19 + 2 unequal charges on the sphere S² with the long-range repulsion −r

21 classical particles lie on the unit sphere in ℝ³: 19 of kind A with charge q = 1 and 2 of kind B with charge q = 4. A pair at chord distance r has the energy qq′ times −r. Enclose the lowest total energy E₀.

Bounds are rounded outwards (lower ones down, upper ones up). Unless stated otherwise, gaps come from the printed bounds.

With t = x·y = 1 − r²/2, two unit charges have f(t) = −(2 − 2t)^(1/2). The zonal polynomials of S² are P₁ = t, P₂ = (3t² − 1)/2, P₃ = (5t³ − 3t)/2, P₄ = (35t⁴ − 30t² + 3)/8, … By the addition theorem, Σ_ij z_i z_j P_k(t_ij) ≥ 0 for any weights z.

First take z = q. Then any h = Σ c_k P_k ≤ f with c₁, c₂, … ≥ 0 gives E₀ ≥ [729c₀ − 51h(1)]/2, as Σq = 27 and Σq² = 51. That is the Delsarte–Yudin problem for M = 243/17 ≈ 14.294 equal particles. If their low multipoles vanished, a particle's partners would have Σ t^j = M⟨t^j⟩ − 1, with the uniform average ⟨t^j⟩, that is −1, 3.7647, −1, 1.8588, −1, 1.042, … The best h of degree m touches f at the nodes t of their Gauss or Radau rule, with weights w, and proves 25.5 Σ w f. The table uses the unrounded t and w.
m | t (w) | f(t) | lower bound
1 | −0.075 (13.29) | −1.466 | −497.2
2 | −1 (3.26), 0.225 (10.04) | −2.000, −1.245 | −484.79
3 | −0.624 (6.37), 0.430 (6.92) | −1.802, −1.068 | −481.30
4 | −1 (1.34), −0.395 (6.34), 0.506 (5.62) | −2.000, −1.671, −0.9940 | −480.63
5 | −0.849 (2.75), −0.250 (5.47), 0.533 (5.07) | −1.923, −1.581, −0.9665 | −480.49

A single h touches f at the same t for all pairs, whatever their charges. Instead give pairs of the kinds a and b their own h_ab = c_ab + Σ G_k[a, b] P_k ≤ f. If the matrices G_k are positive semidefinite, each multipole term T_k = ½ Σ_ij q_i q_j G_k[a_i, a_j] P_k(t_ij) is nonnegative, and E is a constant plus Σ_pairs qq′(f − h_ab) + Σ T_k. A certificate of degree 4, checked in interval arithmetic, is
h_AA = −1.34195 + 0.7819 P₁ + 0.1638 P₂ + 0.0586 P₃ + 0.0186 P₄
h_AB = −1.34947 + 0.7574 P₁ + 0.1342 P₂ + 0.0325 P₃ + 0.0051 P₄
h_BB = −1.35975 + 0.7337 P₁ + 0.11 P₂ + 0.0181 P₃ + 0.0014 P₄
The G_k pass an exact positivity test, with determinants 2.5×10⁻⁵, 8.4×10⁻⁶, 4.4×10⁻⁶, 3.0×10⁻⁸. The constant is qq′c_ab for each pair, less ½q² Σ_k G_k[a, a] for each particle:
E₀ ≥ 171 × (−1.34195) + 152 × (−1.34947) + 16 × (−1.35975) − 9.5 × 1.0229 − 16 × 0.8632 = −479.87764.

Semidefinite programs give the best certificates. The middle columns are the dual optimum's nearest shell with at least 0.05 partners, as t (partners), and are uncertified.
degree | A around A | A around B | B around B | lower bound | seconds
1 | 0.002 (18) | −0.138 (19) | −0.298 (1) | −496.8 | 0.05
2 | 0.33 (13.81) | 0.119 (13.96) | −0.123 (1) | −484.32 | 0.06
4 | 0.656 (7.39) | 0.246 (10.83) | −0.017 (0.77) | −479.864 | 0.1
6 | 0.738 (5.15) | 0.353 (7.18) | 0.049 (1) | −479.3211 | 0.2
8 | 0.757 (4.55) | 0.371 (6.59) | 0.065 (1) | −479.2654 | 0.2
13 | 0.758 (4.52) | 0.37 (6.6) | 0.065 (1) | −479.2648 | 0.4
22 | 0.758 (4.52) | 0.37 (6.6) | 0.065 (1) | −479.2646 | 0.6

The best of 800 numerical descents (point group Cs) has its nearest pairs in these ranges (up to four in a row).
pairs | t (partners) | energy of all such pairs
A around A | 0.81 to 0.64 (4.42), 0.48 to 0.22 (3.58), 0.16 to 0.11 (1.47), 0.04 to 0.03 (0.63) | −226.32365
A around B | 0.45 to 0.3 (6.5), 0.22 (0.5), −0.17 (1), −0.23 to −0.31 (4) | −230.20800
B around B | −0.01 (1) | −22.70679
So −479.2646 ≤ E₀ ≤ −479.2384. Relative to the correlation energy (the 27.24 saved over random positions), the gap is 4.6% with a single h of degree 5, and with matrices 64% at degree 1, 19% at 2, 2.3% at 4, 0.30% at 6, 0.099% at 8, 0.097% at 13 and 0.096% at 22.

From unrounded values, the last gap comes from f − h on AA pairs (28%), f − h on AB pairs (25%), T₈ (10%), f − h on BB pairs (9%) and other terms, each no larger (28% in all). In the degree-22 certificate, the top eigenvectors of G₁, G₂, …, times the charges, weight a B 3.83, 3.02, 1.67, 0.14, −1.07 times as much as an A, against the charge ratio 4.